Six spin-½ bosons on Haldane's sphere at 2l = 7 with softened Coulomb repulsion, total spin 0

N = 6 spin-½ bosons share the 8 orbitals of one Landau level on a sphere, a finite shell with l = 7/2. That is the value 2l = (3/2) N − 2 of Halperin's singlet ν = 2/3 state. With n_m the number of pairs of angular momentum 2l − m (spin triplets for even m, singlets otherwise), and Haldane's pseudopotentials V_m as coefficients,
H = 0.3997 n₀ + 0.342 n₁ + 0.3061 n₂ + 0.2827 n₃ + 0.267 n₄ + 0.2567 n₅ + 0.2503 n₆ + 0.2474 n₇.
These are the rounded values for 1/√(r² + 4) (in units of e²/εℓ) in the n = 0 Landau level, with r the chord in magnetic lengths ℓ and radius √(7/2). There is no neutralizing background. Bound the lowest energy E with total spin S = 0.

Bounds are rounded outwards (lower ones down, upper ones up), and the certificate's constant down. Gaps come from the printed numbers.

The 8 numbers n_m ≥ 0 sum to 15, of which S(S + 1)/2 + 3N(N − 2)/8 = 9 are triplets. Spread evenly over the pair states they give 4.822, the mean energy of all 2,520 states with S = S_z = 0. The best S = 0 vector in 900 occupation states (60 ms) gives E ≤ 4.484. Gaps to the upper bound are given as shares of the 0.338 gained below that mean.

Minimizing ⟨H⟩ over mean n_m, under conditions that every state obeys, bounds E from below. The rank-k density multipole has the square G_k = 6 + 2 Σ R_k(m) n_m ≥ 0, where the 6j symbol in R_k(m) = 8(−1)^m{7/2 7/2 7−m; 7/2 7/2 k} makes it a polynomial in x = (7 − m)(8 − m)/31.5 − 1: R₁ = x, R₂ = (63 x² + 2 x − 21)/40. The spin density gives G′_k = 18 + 2 (Σ_triplet − 3 Σ_singlet) R_k n_m ≥ 0.
With G₁ alone, the minimum 4.425 has n₂ = 25/3, n₃ = 6 and n₄ = 2/3, where R₁ ≈ −0.048, −0.365, −0.619 and G₁ = 0.
With G₁ and G₂ alone, the minimum 4.470 has n₁ = 153/77, n₂ = 9, n₃ = 27/22 and n₇ = 39/14, where R₂ ≈ −0.333, −0.524, −0.333, 1.000 and G₁ = G₂ = 0.
With G₁, …, G₃ alone, the minimum 4.471 has n₁ ≈ 2.11, n₂ = 9, n₃ ≈ 0.570, n₅ = 75/56 and n₇ = 111/56, where R₃ ≈ −0.515, −0.013, 0.437, −0.048, −1.000 and G₁ = G₂ = G₃ = 0.
Each row gives the bound, and the multipole that its minimum violates most (relative to its constant term), both from unrounded n_m.
conditions | E ≥ | gap | worst multipole | time
G_k, k ≤ 1 | 4.425 | 17% | G₂ = −6.7 | <1 ms
G_k, k ≤ 2 | 4.470 | 4.1% | G₃ = −0.78 | <1 ms
G_k, k ≤ 3 | 4.471 | 3.8% | G′₂ = −1.7 | 1 ms
all G_k, G′_k | 4.471 | 3.8% | all ≥ 0 | 2 ms
Onsager's choice, subtracting the potential's own multipole expansion, gives 4.467 (gap 5.0%).

A rounded certificate for the full linear program subtracts
0.0438 G₁ + 0.0087 G₂ + 0.001 G₃ − 0.0002 (triplets − 9)
from H, leaving the constant −0.32280 and pair energies ≥ 0.31958. So E ≥ 15·0.31958 − 0.32280 ≥ 4.470. The best trial state's excess of 0.014 over that sits, by unrounded values, in G₂ (65%), G₃ (26%) and n₄ (5%), with the other 4% in smaller terms. The unrounded certificate, which isn't printed, proves the stronger 4.471.

In all, 4.471 ≤ E ≤ 4.484, with the lower bound from the unrounded certificate.

The mean n_m at each optimum, and the structure factor from all the unrounded n_m (uncertified):
m | x | spread evenly | linear program | best trial
0 | 0.78 | 3.75 | 0 | 0.02
1 | 0.33 | 2.79 | 2.14 | 4.20
2 | −0.05 | 2.75 | 8.84 | 4.41
3 | −0.37 | 1.93 | 0.80 | 1.15
4 | −0.62 | 1.75 | 0 | 3.30
5 | −0.81 | 1.07 | 1.07 | 0.52
6 | −0.94 | 0.75 | 0.16 | 1.27
7 | −1.00 | 0.21 | 1.98 | 0.13
G_k/6 for k = 1, …, 7, linear program: 0, 0, 0, 2.67, 1.38, 1.78, 0.24.
Best trial: 0.00, 0.16, 0.56, 0.89, 1.20, 1.43, 1.43.

The same conditions, spin by spin:
S | E ≥ | E ≤
0 | 4.471 | 4.484
1 | 4.471 | 4.502
2 | 4.470 | 4.515
3 | 4.474 | 4.524
No spin is excluded for the ground state. A Zeeman term −B S_z forces S = 3 when B > 0.054.